Ising model on the flattened diamond lattice: how to share the energy among clusters

The infinite flattened diamond lattice has sites (0,0,0), (1,1,1), repeated with periods (0,0,4), (2,0,2) and (0,2,2), with metric R² = 7x² + 7y² + z². Each site has a spin σ = ±1, and H = Σ J σᵢσⱼ − Σ h σᵢ, counting each pair once, with couplings labelled by symmetry class.

class | R² | example | pairs per site
1 | 15 | (0,0,0) to (1,1,1) | 2
2 | 16 | (0,0,0) to (0,0,4) | 1

Bound the ground-state energy per site, E₀, for (J₁, J₂, h) = (4, 1, 2), (−5, 4, 3) and (5, 5, 7).

With spatial averages M = ⟨σ⟩ and C = ⟨σᵢσⱼ⟩, the energy per site is E = 2J₁C₁ + J₂C₂ − hM. If a cluster's energy ε averages to E over its symmetry images, then E₀ ≥ min ε. Equal shares divide each coefficient by the number of such terms in the cluster. Optimized shares, from a linear program, move weight between terms that are congruent under the lattice's symmetries. Consistent marginals also allow differences of congruent products that are not in H, which average to zero too. Every bound is checked exactly on all states. The clusters need not be nested, and a site's letter also stands for its value.

sites | cluster | terms in M, C₁, C₂ | states up to symmetry
4 | a (0,0,0), b (1,1,1), c (0,0,4), d (1,1,5) | 4, 2, 2 | 10
5 | a (0,0,0), b (1,1,1), c (2,0,2), d (1,−1,3), e (0,0,4) | 5, 4, 1 | 20
8 | a (0,0,0), b (1,1,1), c (2,0,2), d (0,2,2), e (1,−1,3), f (−1,1,3), g (0,0,4), k (1,1,5) | 8, 8, 2 | 88
11 | a (1,1,−3), b (2,0,−2), c (0,2,−2), d (0,0,0), e (2,2,0), f (1,1,1), g (2,0,2), k (0,2,2), l (0,0,4), m (2,2,4), o (1,1,5) | 11, 8, 6 | 420
12 | a (1,1,−3), b (2,0,−2), c (0,2,−2), d (1,−1,−1), e (−1,1,−1), f (0,0,0), g (1,1,1), k (2,0,2), l (0,2,2), m (1,−1,3), o (−1,1,3), p (0,0,4) | 12, 13, 6 | 1120

The 5-site cluster can be checked by hand. The table below lists its states up to symmetry, with their sums of the terms in M, C₁, C₂, and their energies.
For (4, 1, 2), equal shares for (M, C₁, C₂) are (−2/5, 2, 1), which gives ε₁ ≥ −37/5. Adding (1/10)(a + e) − (1/10)(b + d), which averages to 0, gives ε₁′ ≥ −7.
For (−5, 4, 3), equal shares are (−3/5, −5/2, 4), which gives ε₂ ≥ −54/5. Adding −(9/10)(a + e) + (3/5)(b + d) + (3/5)c, which averages to 0, gives ε₂′ ≥ −9.
For (5, 5, 7), equal shares are (−7/5, 5/2, 5), which gives ε₃ ≥ −57/5. Adding −(13/10)(a + e) + (b + d) + (3/5)c − (1/5)(ab + de) + (1/5)(bc + cd), which averages to 0, gives ε₃′ ≥ −52/5.

abcde | sums of its terms | 5ε₁ | 5ε₁′ | 10ε₂ | ε₂′ | 10ε₃ | 5ε₃′
+++++ | 5, 4, 1 | 35 | 35 | −90 | −9 | 80 | 40
++++− | 3, 2, −1 | 9 | 8 | −108 | −9 | −42 | −6
+++−+ | 3, 0, 1 | −1 | 0 | 22 | 1 | 8 | −6
+++−− | 1, 2, −1 | 13 | 13 | −96 | −9 | −14 | −6
++−++ | 3, 0, 1 | −1 | −1 | 22 | 1 | 8 | −6
++−+− | 1, −2, −1 | −27 | −28 | 4 | 1 | −114 | −52
++−−+ | 1, 0, 1 | 3 | 4 | 34 | 1 | 36 | 2
++−−− | −1, 2, −1 | 17 | 17 | −84 | −9 | 14 | 2
+−++− | 1, −2, −1 | −27 | −27 | 4 | 1 | −114 | −52
+−+−+ | 1, −4, 1 | −37 | −35 | 134 | 11 | −64 | −52
+−+−− | −1, −2, −1 | −23 | −22 | 16 | 1 | −86 | −52
+−−+− | −1, −2, −1 | −23 | −23 | 16 | 1 | −86 | −44
+−−−+ | −1, 0, 1 | 7 | 9 | 46 | 1 | 64 | 10
+−−−− | −3, 2, −1 | 21 | 22 | −72 | −9 | 42 | 10
−+++− | 1, 0, 1 | 3 | 1 | 34 | 7 | 36 | 48
−++−− | −1, 0, 1 | 7 | 6 | 46 | 7 | 64 | 48
−+−+− | −1, −4, 1 | −33 | −35 | 146 | 17 | −36 | 2
−+−−− | −3, 0, 1 | 11 | 10 | 58 | 7 | 92 | 56
−−+−− | −3, 0, 1 | 11 | 11 | 58 | 7 | 92 | 48
−−−−− | −5, 4, 1 | 55 | 55 | −30 | −3 | 220 | 110

For (4, 1, 2), take σ = −1 only where x ≡ 0 mod 2 (2-site cell). Its moments (M, C₁, C₂) are (0, −1, 1), so E₀ ≤ −7. The table gives a lowest state of each cluster under equal shares, and its lower bounds. Gaps, in brackets, are relative to the ordering energy (a uniformly random configuration’s energy minus this one’s), 7. An entry “same” repeats the bound to its left.

sites | lowest state | equal | optimized | marginals
4 | +−−+ | −9 (29%) | same | same
5 | +−+−+ | −37/5 (5.7%) | −7 | same
8 | +−++−−+− | −7 | same | same
11 | +−−++−++−−+ | −101/11 (31%) | −9 (29%) | −7
12 | +−−++−−++−−+ | −101/13 (11%) | −7 | same

So E₀ = −7. On 5 sites equal shares pick +−+−+, which, averaged over the cluster's symmetries, gives ⟨b⟩ = −1 but ⟨a⟩ = 1, although these are congruent. On 11 sites optimized shares still allow +−−++−++−−+ (1/2) and −++−−+−−++− (1/2), which give ⟨dg⟩ = 1 but ⟨bd⟩ = −1.

For (−5, 4, 3), take σ = +1 everywhere. Its moments are (1, 1, 1), so E₀ ≤ −9. Gaps, in brackets, are relative to the ordering energy, 9.

sites | lowest state | equal | optimized | marginals
4 | ++−− | −14 (56%) | same | same
5 | ++++− | −54/5 (20%) | −9 | same
8 | ++++++−− | −21/2 (17%) | −9 | same
11 | +++−−−−−+++ | −157/11 (59%) | −14 (56%) | −9
12 | ++++++−−−−−− | −162/13 (38%) | −9 | same

So E₀ = −9.

For (5, 5, 7), take σ = −1 only where z ≡ 0, 2 mod 5 (10-site cell). Its moments are (1/5, −3/5, −3/5), so E₀ ≤ −52/5. Gaps, in brackets, are relative to the ordering energy, 52/5.

sites | lowest state | equal | optimized | marginals
4 | +−−+ | −15 (44%) | same | same
5 | ++−+− | −57/5 (9.6%) | −52/5 | same
8 | +−++++−+ | −27/2 (30%) | −52/5 | same
11 | +−−++−++−−+ | −172/11 (50%) | −15 (44%) | −52/5
12 | +−−++−−++−−+ | −175/13 (29%) | −52/5 | same

So E₀ = −52/5.

The linear programs for the two largest clusters took 0.2 s on 11 sites and 0.5 s on 12 sites.